Weighted clusters for the spin-1/2 J–Q model on the frustrated bilayer honeycomb lattice, J = (1, 1, 0.5), Q = 0.5

Spins 1/2 sit on the infinite frustrated bilayer honeycomb lattice. Its 2D cell has four sites (A1 to A4), and A4(−1,0) is A4 shifted by (−1,0) cells. Each cell's 14 bonds form three symmetry classes:
class 1, J₁ = 1: A1–A4, A1–A4(−1,0), A1–A4(0,−1), A2–A3, A2–A3(1,0), A2–A3(0,1) (in a layer, making separate nets)
class 2, J₂ = 1: A1–A3, A2–A4 (rungs, making dimers)
class 3, J₃ = 0.5: A1–A2, A1–A2(−1,0), A1–A2(0,−1), A3–A4, A3–A4(−1,0), A3–A4(0,−1) (diagonals between the layers, making separate nets)
H = Σ J Sᵢ·Sⱼ − Q Σ R counts each bond once, with Q = 0.5 and ħ = 1. Each cell has a term R on the rings A1–A2(−1,0)–A3–A4(−1,0), A1–A2(0,−1)–A3–A4(0,−1) and A1–A2–A3–A4. On a ring 1–2–3–4, R = Π₁₂Π₃₄ + Π₁₄Π₂₃, with the singlet projector Πᵢⱼ = 1/4 − Sᵢ·Sⱼ. Bound the ground-state energy per site, e.

Bounds are rounded outwards (lower ones down, upper ones up). Unless stated otherwise, gaps and percentages come from the printed numbers.

Let c₁, c₂, c₃ be the means of ⟨S·S⟩ over each class and r that of ⟨R⟩ over the rings. Then e = 1.5 c₁ + 0.5 c₂ + 0.75 c₃ − 0.375 r. One bond has S·S = −3/4, 1/4 at total spin 0, 1, with levels −0.75, 0.25 in classes 1 and 2; −0.375, 0.125 in class 3. R lies between 0 and 3/2. Term by term, e ≥ −(11/4) × 0.75 − (3/2) × 0.375 = −2.6250.

Any state bounds e from above. These repeat a unit along the given cell vectors, perhaps with commuting or disjoint gates on top, so that interval arithmetic can evaluate them on the infinite lattice.
optimized unit | repeated by | e ≤
four unentangled spins | (1,0) (0,1) | −0.625 + 10⁻⁶
one 12-site cluster | (1,1) (1,−2) | −0.7559
one 12-site cluster joined by three 4-site gates | (1,1) (1,−2) | −0.8097

For Anderson's cluster bound, spread one cell's total couplings, 6 for c₁, 2 for c₂, 3 for c₃ and −1.5 for r, over the matching terms in a cluster, to make an operator W. Averaged over its symmetry copies, ⟨W⟩ = 4e in the ground state, so e ≥ λ/4 for its lowest eigenvalue λ. The weights can be tuned, and other terms added with weights that cancel over equivalent places, since neither changes that average. These are six of 36 clusters tried with tuned weights, each the best trade-off of bound and simplicity in its size range, except V, picked as a weaker contrast:
I, A1 with five of its seven neighbours: A1, A4, A3, A2, A4(−1,0), A4(0,−1)
II, a class-2 bond with its six neighbours: A1, A3, A2, A4, A2(−1,0), A2(0,−1), A4(−1,0), A4(0,−1)
III, a tetrahedron with six of its eight neighbours: A1, A2, A3, A4, A1(1,0), A1(0,1), A3(1,0), A3(0,1), A2(−1,0), A2(0,−1)
IV, a tetrahedron with its eight neighbours: A1, A2, A3, A4, A1(1,0), A1(0,1), A2(−1,0), A2(0,−1), A3(1,0), A3(0,1), A4(−1,0), A4(0,−1)
V, a class-3 bond with six of its ten neighbours and four further sites: A1, A2, A3, A4, A1(1,0), A1(0,1), A2(−1,0), A2(0,−1), A1(1,−1), A1(−1,1), A2(1,−1), A2(−1,1)
VI, a tetrahedron with its eight neighbours and four further sites: A1, A2, A3, A4, A1(1,0), A1(0,1), A3(1,0), A3(0,1), A2(−1,0), A2(0,−1), A4(−1,0), A4(0,−1), A1(1,−1), A1(−1,1), A3(1,−1), A3(−1,1)

The table has certified lower bounds on e, with the number of free weights in brackets. The gap is from a row's best bound to the best trial state's energy, relative to 0.7628, that state's depth below the infinite-temperature energy −0.046875.
cluster | sites | bonds by class | equal weights | tuned weights | added pair terms | added four-site terms | gap | seconds
I | 6 | 4+2+4 | −1.1781 | −1.0489 (5) | −1.0444 (6) | −1.0313 (11) | 29% | 0.1
II | 8 | 6+4+6 | −0.9235 | −0.9202 (1) | none free | none free | 14% | 0.3
III | 10 | 8+4+8 | −0.9526 | −0.9189 (11) | −0.9171 (19) | −0.9160 (177) | 14% | 2
IV | 12 | 10+6+10 | −0.9515 | −0.9170 (4) | −0.9161 (6) | −0.9160 (44) | 14% | 1
V | 12 | 6+2+12 | −1.1480 | −1.0177 (5) | −0.9878 (11) | −0.9487 (105) | 18% | 7
VI | 16 | 14+8+14 | −0.9728 | −0.8913 (13) | −0.8720 (27) | not run | 8.2% | 38
On VI, tuned weights close 50% of the gap from −0.9728 and added pair terms 12%. The 10 sites of III beat the 12 of V by 0.0327.

Number the sites of VI from 1 to 16. Each row's terms share its weight evenly.
for | terms | equal weight | mean in a ground state of that W | tuned weight
c₁ | 1–4, 2–3 | 6/7 | −0.281 | 1.98
c₁ | 1–11, 1–12, 3–9, 3–10 | 12/7 | −0.296 | 2.4
c₁ | 2–7, 2–8, 4–5, 4–6 | 12/7 | −0.414 | 1.3
c₁ | 9–16, 10–15, 11–14, 12–13 | 12/7 | −0.580 | 0.32
c₂ | 1–3 | 0.25 | 0.231 | 0.15
c₂ | 2–4 | 0.25 | 0.214 | 0.14
c₂ | 5–7, 6–8 | 0.5 | 0.234 | 0.58
c₂ | 9–11, 10–12 | 0.5 | 0.186 | 0.97
c₂ | 13–15, 14–16 | 0.5 | 0.192 | 0.16
c₃ | 1–2, 3–4 | 3/7 | −0.214 | 1.02
c₃ | 1–9, 1–10, 3–11, 3–12 | 6/7 | −0.203 | 1.22
c₃ | 2–5, 2–6, 4–7, 4–8 | 6/7 | −0.253 | 0.53
c₃ | 9–14, 10–13, 11–16, 12–15 | 6/7 | −0.227 | 0.23
r | 1–2–3–4 | −3/14 | 0.547 | −0.3
r | 1–9–3–11, 1–10–3–12 | −3/7 | 0.574 | −0.57
r | 5–2–7–4, 6–2–8–4 | −3/7 | 0.793 | −0.44
r | 13–10–15–12, 14–9–16–11 | −3/7 | 1.106 | −0.19
Equal weights let c₁ be −0.580 on 9–16 but −0.281 on the equivalent 1–4. Tuning gives these two terms the weights 0.080 and 0.99, and both means become −0.366 in a mixture of the tuned W's lowest states. For total Sᶻ = 0, 1, 2, 3, 4, W's lowest levels are −3.5653, −3.5649, −3.5649, −3.3273, −3.0235, and no other sector goes below the least of them. With these rounded weights, interval Cholesky factorization proves W ≥ −3.5654, so e ≥ −0.8914. The table's −0.8913 comes from a separate certificate, with the weights tuned to seven decimals.

That optimum still tells apart operators that the lattice makes equivalent. Added terms equalize the sets (a), (b) and (c) in turn, each the best of up to four tried, using eleven of the 14 further free weights.
set | added terms | mean just before its turn | weight
(a) | S·S on 1–5, 1–6, 3–7, 3–8 | 0.218 | −0.088
(a) | S·S on 1–13, 1–14, 3–15, 3–16 | 0.194 | −1.752
(a) | S·S on 2–9, 2–10, 4–11, 4–12 | 0.220 | 0.338
(a) | S·S on 5–6, 7–8 | 0.246 | 0.383
(a) | S·S on 5–13, 6–14, 7–15, 8–16 | 0.222 | 0.28
(a) | S·S on 9–10, 11–12 | 0.231 | 0.839
(b) | S·S on 1–7, 1–8, 3–5, 3–6 | 0.204 | −0.123
(b) | S·S on 1–15, 1–16, 3–13, 3–14 | 0.192 | −1.171
(b) | S·S on 2–11, 2–12, 4–9, 4–10 | 0.204 | −0.02
(b) | S·S on 5–8, 6–7 | 0.234 | 0.3
(b) | S·S on 5–15, 6–16, 7–13, 8–14 | 0.223 | 0.364
(b) | S·S on 9–12, 10–11 | 0.222 | 0.65
(c) | S·S on 5–9, 6–10, 7–11, 8–12 | −0.253 | −0.019
(c) | S·S on 9–13, 10–14, 11–15, 12–16 | −0.228 | 0.019
The 17 earlier weights are now 1.935, 2.662, 1.529, −0.126, 0.332, 0.596, 0.252, 0.481, 0.339, 0.93, 1.238, 0.95, −0.118, −0.508, −0.591, −0.257, −0.144. With this rounding, W ≥ −3.4913, so e ≥ −0.8729, a gain of 0.0185. With unrounded weights, the three steps bring 60%, 39% and 1% of the gain. The table's −0.8720 comes from a separate certificate, with all 27 free weights tuned to seven decimals.

The best lower bound is the table's entry for VI with added pair terms, whose certificate isn't printed. So −0.8720 ≤ e ≤ −0.8097, which is 0.1847 to 0.2470 below the unentangled state's −0.625. Diagonalizing 20 sites with periods (2,−3) (1,1) gives an uncertified −0.8694.
uncertified mean | optimum of cluster VI | best trial state | difference × coefficient in e
c₁ | −0.3587 | −0.3362 | 0.0338
c₂ | 0.2245 | 0.2300 | 0.0028
c₃ | −0.2497 | −0.2434 | 0.0047
r | 0.6905 | 0.6346 | 0.0210
The last column adds up to 0.0623, which is cluster VI's gap.

Retuning cluster IV, without added terms, at other values of Q gives these bounds, beside its uncertified means:
Q | e ≥ | c₁ | c₂ | c₃ | r
−0.1 | −0.6073 | −0.40 | 0.16 | −0.18 | 0.63
0.1 | −0.7058 | −0.39 | 0.19 | −0.22 | 0.68
0.3 | −0.8095 | −0.38 | 0.21 | −0.24 | 0.71
0.7 | −1.0272 | −0.37 | 0.23 | −0.27 | 0.74
0.9 | −1.1395 | −0.36 | 0.23 | −0.27 | 0.76
1.3 | −1.3691 | −0.35 | 0.24 | −0.28 | 0.77
Used as a trial state at another Q, the original ground state has energy e + (−0.75 r)(Q − 0.5), which can't be below that row's bound. Since e ≤ −0.8097, Q = 1.3 gives r ≤ (−1.3691 + 0.8097)/(−0.6) ≤ 0.933 and Q = −0.1 gives r ≥ (−0.6073 + 0.8097)/0.45 ≥ 0.449.